The scattering length of the potential (1 + 5r)/(1 + r)⁶ in the s wave, bounded by its Born series

In the continuum in three dimensions, H = −∇² + g v(r) (ħ = 1, mass ½), with v(r) = (1 + 5r)/(1 + r)⁶. At zero energy and ℓ = 0 the radial function R approaches 1 − a/r. How tightly do N Born terms confine a at g = 10 and g = −5.7, and what changes with v multiplied by 1/(1 + r)²?

Bounds are rounded outwards (lower ones down, upper ones up), as is the limit on the eigenvalues x, but coefficients in formulas go to the nearest. Percentages, except shares of μ, come from the printed numbers.

Expand r R = Σ(−g)ⁿfₙ from the free solution f₀ = y − 1, where y = 1 + r. Later orders are bounded and solve −fₙ₊₁″ = v fₙ with fₙ₊₁(0) = 0. Then a = m₀g − m₁g² + m₂g³ − …, with mₙ = fₙ₊₁(∞).

v f₀ = 5/y⁴ − 9/y⁵ + 4/y⁶
f₁ = 17/60 − 5/(6y²) + 3/(4y³) − 1/(5y⁴)
m₀ = 17/60 ≈ 0.2833333
v f₁ = 17/(12y⁵) − 17/(15y⁶) − 25/(6y⁷) + 85/(12y⁸) − 4/y⁹ + 4/(5y¹⁰)
f₂ = 37/1200 − 17/(144y³) + 17/(300y⁴) + 5/(36y⁵) − 85/(504y⁶) + 1/(14y⁷) − 1/(90y⁸)
m₁ = 37/1200 ≈ 0.03083333
v f₂ = 37/(240y⁵) − 37/(300y⁶) − 85/(144y⁸) + 34/(45y⁹) + 421/(900y¹⁰) − 235/(168y¹¹) + 65/(63y¹²) − 43/(126y¹³) + 2/(45y¹⁴)
f₃ = 2693189/648648000 − 37/(2880y³) + 37/(6000y⁴) + 85/(6048y⁶) − 17/(1260y⁷) − 421/(64800y⁸) + 47/(3024y⁹) − 13/(1386y¹⁰) + 43/(16632y¹¹) − 1/(3510y¹²)
m₂ = 2693189/648648000 ≈ 0.004152004
m₃ ≈ 0.0005758875, m₄ ≈ 0.00008032711, m₅ ≈ 0.00001121755, m₆ ≈ 1.566912×10⁻⁶

These are moments of a positive measure μ on the eigenvalues x of the Birman–Schwinger kernel K = √v (−∇²)⁻¹ √v, and a = ∫ g dμ/(1 + gx). Here Tr K = 13/60 ≈ 0.21667 and Tr K² = 523/25200 ≈ 0.020754, which exceeds each x², so 0 < x < 1/6.9. For g > −6.9, Jensen's inequality for dμ shows that (17g/60)/(1 + 37g/340) is below a for repulsion and above it for attraction. For x dμ it gives a ≤ 17g/60 − (37g²/1200)/(1 + 0.134660g). For (1 − 6.9x)dμ, whose mean is (m₁ − 6.9m₂)/(m₀ − 6.9m₁) ≈ 0.0309493, it gives a ≥ 0.0897493g/(1 + 0.0309493g) + 0.193584g/(1 + 10g/69). With m₀m₂ − m₁² = 35137/155675520, m₀m₃ − m₁m₂ = 328301/9340531200 and m₁m₃ − m₂² ≈ 5.1739×10⁻⁷, the two-point Gauss rule sharpens the first formula to (17g/60 + 0.0132885g²)/(1 + 0.155724g + 0.00229233g²). Decimals are shown rounded, while these formulas, the Born sums and the bounds use unrounded ones. The tables use such rules for N moments, fixing nodes at the ends of the range as needed (Radau, Lobatto), and gaps are relative to a as found by direct integration.

At g = 10 the series diverges, its radius being below m₀/m₁ ≈ 9.189:
N | Born sum | lower | upper | gap
1 | 2.833 | 1.15 | 2.84 | 113%
2 | −0.2500 | 1.35 | 1.575 | 15%
3 | 3.902 | 1.475 | 1.520 | 3.0%
4 | −1.857 | 1.4937 | 1.5034 | 0.65%
5 | 6.176 | 1.49462 | 1.49568 | 0.071%
6 | −5.042 | 1.4955291 | 1.495611 | 0.0055%
Direct integration (uncertified) gives 1.4955355, so the upper bound has 81% of the slack at N = 4.

At g = −5.7 the sector has no bound state, since 5.7 < 6.9:
N | Born sum | lower | upper | gap
1 | −1.615 | −9.29 | −1.61 | 121%
2 | −2.617 | −7.38 | −4.25 | 49%
3 | −3.386 | −6.97 | −5.92 | 16%
4 | −3.994 | −6.75 | −6.332 | 6.6%
5 | −4.477 | −6.463 | −6.3632 | 1.6%
6 | −4.862 | −6.3725 | −6.365001 | 0.12%
7 | −5.168 | −6.36531 | −6.3650565 | 0.0040%
Direct integration (uncertified) gives −6.3650582, so the four-term sum misses by 37% and the Gauss rule by 0.52%.

With v multiplied by 1/(1 + r)²:
v f₀ = 5/y⁶ − 9/y⁷ + 4/y⁸
f₁ = 19/420 − 1/(4y⁴) + 3/(10y⁵) − 2/(21y⁶)
m₀ = 19/420 ≈ 0.04523810
v f₁ = 19/(84y⁷) − 19/(105y⁸) − 5/(4y¹¹) + 5/(2y¹²) − 176/(105y¹³) + 8/(21y¹⁴)
f₂ = 2287/1261260 − 19/(2520y⁵) + 19/(4410y⁶) + 1/(72y⁹) − 1/(44y¹⁰) + 4/(315y¹¹) − 2/(819y¹²)
m₁ = 2287/1261260 ≈ 0.001813266
m₂ ≈ 0.00008404636, m₃ ≈ 3.976041×10⁻⁶
Now Tr K = 1/14 ≈ 0.071429 and Tr K² = 601/252252 ≈ 0.0023825, so 0 < x < 1/20. For g > −20, 0.0127270g/(1 + 0.0147489g) + 0.0325111g/(1 + g/20) ≤ a ≤ 19g/420 − (2287g²/1261260)/(1 + 0.0463508g). At g = 10 that is 0.32765 ≤ a ≤ 0.32849, around the integrated 0.3281388, a gap of 0.26% instead of 3.0%. The Gauss rule (19g/420 + 0.000603663g²)/(1 + 0.0534268g + 0.000283627g²) gives a ≥ 0.3281306. Numerically, the largest x is 1/21.04 instead of 1/7.159, and its share of μ 82% instead of 74%.